Electrons at fillings 1/5, 2/5 and 2/3 of bilayer graphene's N = 2 Landau level, with Rytova–Keldysh screening

Spin-polarized electrons on the infinite plane are confined to bilayer graphene's N = 2 Landau level, with ν particles per flux quantum. Lengths are in magnetic lengths ℓ, and energies in e²/ℓ. The sheet is polarizable, with screening length 6. The pair potential is v(r) = ∫₀^∞ exp(−z) dz/√(r² + 36z²), with transform v̂(k) = 2π/(k(1 + 6k)). The level's form factor is F = 1 − (1/2)x + (1/16)x², with x = k². We bound ε, the least interaction energy per particle less the uniform mean field, in this projected model.

Bounds are rounded outwards: lower ones and their terms down, and upper ones (the trial states' energies) up. Gaps and percentages come from the printed numbers.

The guiding centres Rⱼ have a structure factor s = ⟨|Σⱼ exp(ik·Rⱼ)|²⟩/N ≥ 0, averaged over angles and without the mean density's peak. Write x = k² and [f] = ∫s f exp(−x/2) dx. A particle has on average aₘ = 2ν − 2(−1)ᵐ + [Lₘ] ≥ 0 partners of relative angular momentum m, with Laguerre's Lₘ(x). The statistics make aₘ = 0 for even m. Pairs of holes can't be negative in number either, so aₘ ≥ 8 − 4/ν for odd m. With U = (1 − (1/2)x + (1/16)x²)² v̂/(4π), ε = ε₀ + [U]/2, where ε₀ = −½∫U exp(−x/2) dx = −0.130795, rounded down. Since s ≥ 0, any W ≤ U has [W] ≤ [U]. A certificate is a W whose moment the constraints bound from below. Interval arithmetic proves each inequality for all x > 0.

Those are the pair constraints. For three-fermion operators O, ⟨O†O + OO†⟩ ≥ 0 gives matrix conditions on the same unknowns. T2 is for a pair with odd m and a hole with angular momentum j about it, up to some m + j. Its diagonal is aₘ/4 + [ψ] ≥ 1, where ψ = 2(i!/(i + l)!) xˡ Lᵢ⁽ˡ⁾(x)² exp(−x/2), i = min(m, j) and l = |m − j|. T1 is for three particles, up to some total angular momentum, and starts with 3a₁ + a₃ ≥ 16 − 16/(3ν).

ν = 1/5.
W = 0.0264L₀ + 0.016L₁ + 0.009L₂ + 0.0039L₃ + 0.0021L₄ + 0.0006L₅ = 0.058 − 0.0571x + 0.0393x²/2 − 0.0183x³/6 + 0.0051x⁴/24 − 0.0006x⁵/120 ≤ U

x | 0.5 | 1 | 1.5 | 2 | 4 | 5.7 | 10 | 13.8
U | 0.07906 | 0.02260 | 0.00746 | 0.00233 | 0 | 0.00045 | 0.04008 | 0.2082
W | 0.03399 | 0.01771 | 0.00731 | 0.00124 | −0.00192 | 0.00035 | 0.02700 | 0.2009

So [W] = 0.034 − 0.116ν + 0.016a₁ + 0.0039a₃ + 0.0006a₅, and ε ≥ −0.13080 + 0.00540 = −0.12540.

ν = 2/5.
W = 0.00511L₀ + 0.0025L₁ + 0.0015L₂ + 0.00045L₄ + 0.00006L₅ = 0.00962 − 0.0076x + 0.0048x²/2 − 0.0024x³/6 + 0.00075x⁴/24 − 0.00006x⁵/120 ≤ U

x | 0.5 | 1 | 2 | 2.7 | 4 | 6.7 | 10 | 15
U | 0.07906 | 0.02260 | 0.00233 | 0.00031 | 0 | 0.00243 | 0.04008 | 0.3046
W | 0.00637 | 0.00405 | 0.00130 | 0.00031 | −0.00049 | 0.00235 | 0.03612 | 0.2880

So [W] = 0.009 − 0.01924ν + 0.0025a₁ + 0.00006a₅, and ε ≥ −0.13080 + 0.00065 = −0.13015.

ν = 2/3.
W = 0.00703L₀ + 0.00354L₁ + 0.00182L₂ + 0.00041L₄ + 0.00005L₅ = 0.01285 − 0.00907x + 0.00478x²/2 − 0.00214x³/6 + 0.00066x⁴/24 − 0.00005x⁵/120 ≤ U

x | 0.5 | 1 | 2.4 | 4 | 7.9 | 10 | 15 | 24
U | 0.07906 | 0.02260 | 0.00080 | 0 | 0.00900 | 0.04008 | 0.3046 | 2.099
W | 0.00887 | 0.00584 | 0.00080 | −0.00140 | 0.00880 | 0.03782 | 0.2866 | 2.047

So [W] ≥ 0.001386 + 0.00354(a₁ − 2) + 0.00005(a₅ − 2), and ε ≥ −0.130795 + 0.000693 = −0.130102.

Upper bounds come from Hartree–Fock states. Uniform occupation gives νε₀, and each density wave adds its direct energy less its exchange.

State | ν = 1/5 | ν = 2/5 | ν = 2/3
uniform occupation | −0.0261 | −0.0523 | −0.08719
stripes | −0.1067 (period 5.8) | −0.1170 (period 5) | −0.12273 (period 5.1)
triangular Wigner crystal | −0.1190 | −0.1219 | −0.12619 (of holes)
triangular crystal of 2-particle bubbles | −0.1054 | −0.1206 | −0.12452 (of holes)
triangular crystal of 3-particle bubbles | −0.0865 | −0.1163 | −0.12079 (of holes)
triangular crystal of 4-particle bubbles | – | −0.1102 | −0.11601 (of holes)

Optimized lower bounds follow, first from the pair constraints up to a given m, and last with one group of them left out.

Constraints | ν = 1/5 | ν = 2/5 | ν = 2/3 | Time
s ≥ 0 alone | −0.1308 | −0.1308 | −0.13080 | –
m ≤ 1 | −0.1304 | −0.1308 | −0.13077 | 0.03 s
m ≤ 3 | −0.1273 | −0.1305 | −0.13028 | 0.07 s
m ≤ 5 | −0.1253 | −0.1302 | −0.13009 | 0.05 s
m ≤ 7 | −0.1249 | −0.1301 | −0.13004 | 0.06 s
m ≤ 11 | −0.1249 | −0.1301 | −0.13001 | 0.08 s
m ≤ 15 | −0.1249 | −0.1301 | −0.12999 | 0.1 s
m ≤ 19 | −0.1248 | −0.1301 | −0.12999 | 0.1 s
pairs and T1 to 15 | −0.1248 | −0.1300 | −0.12999 | 0.2 s
pairs and T2 to 4 | −0.1248 | −0.1301 | −0.12999 | 0.1 s
pairs and T2 to 10 | −0.1247 | −0.1292 | −0.12977 | 0.4 s
pairs and T1 to 15 and T2 to 16 | −0.1243 | −0.1288 | −0.12944 | 1.2 s
m ≤ 19 without the statistics' zeros | −0.1249 | −0.1301 | −0.13004 | –
m ≤ 19 without aₘ ≥ 0 | −0.1307 | −0.1307 | −0.12999 | –
m ≤ 19 without hole pairs | – | – | −0.13074 | –

With gaps relative to the best trial state's gain over uniform occupation:
At ν = 1/5, −0.1243 ≤ ε ≤ −0.1190 (5.7%); T1 and T2 close 8.6% of the gap that pairs leave.
At ν = 2/5, −0.1288 ≤ ε ≤ −0.1219 (9.9%); T1 and T2 close 16% of the gap that pairs leave.
At ν = 2/3, −0.12944 ≤ ε ≤ −0.12619 (8.3%); T1 and T2 close 14% of the gap that pairs leave.

The first amplitudes at the relaxations' optima are uncertified, and 0 means under 0.0005.

m | 1 | 3 | 5 | 7
pseudopotential Vₘ | 0.214 | 0.175 | 0.152 | 0.136
ν = 1/5: aₘ with pair constraints | 0 | 0 | 0 | 0.83
with T1 and T2 | 0 | 0 | 0.36 | 1.07
in the best trial state | 0.01 | 0.17 | 0.71 | 1.38
ν = 2/5: aₘ with pair constraints | 0 | 2.78 | 1.07 | 4.13
with T1 and T2 | 0.13 | 2.73 | 1.79 | 0.89
in the best trial state | 0.59 | 2.01 | 2.12 | 1.28
ν = 2/3: aₘ with pair constraints | 2.00 | 2.25 | 4.22 | 2.76
with T1 and T2 | 2.00 | 2.83 | 2.95 | 2.35
in the best trial state | 2.14 | 2.70 | 3.04 | 2.76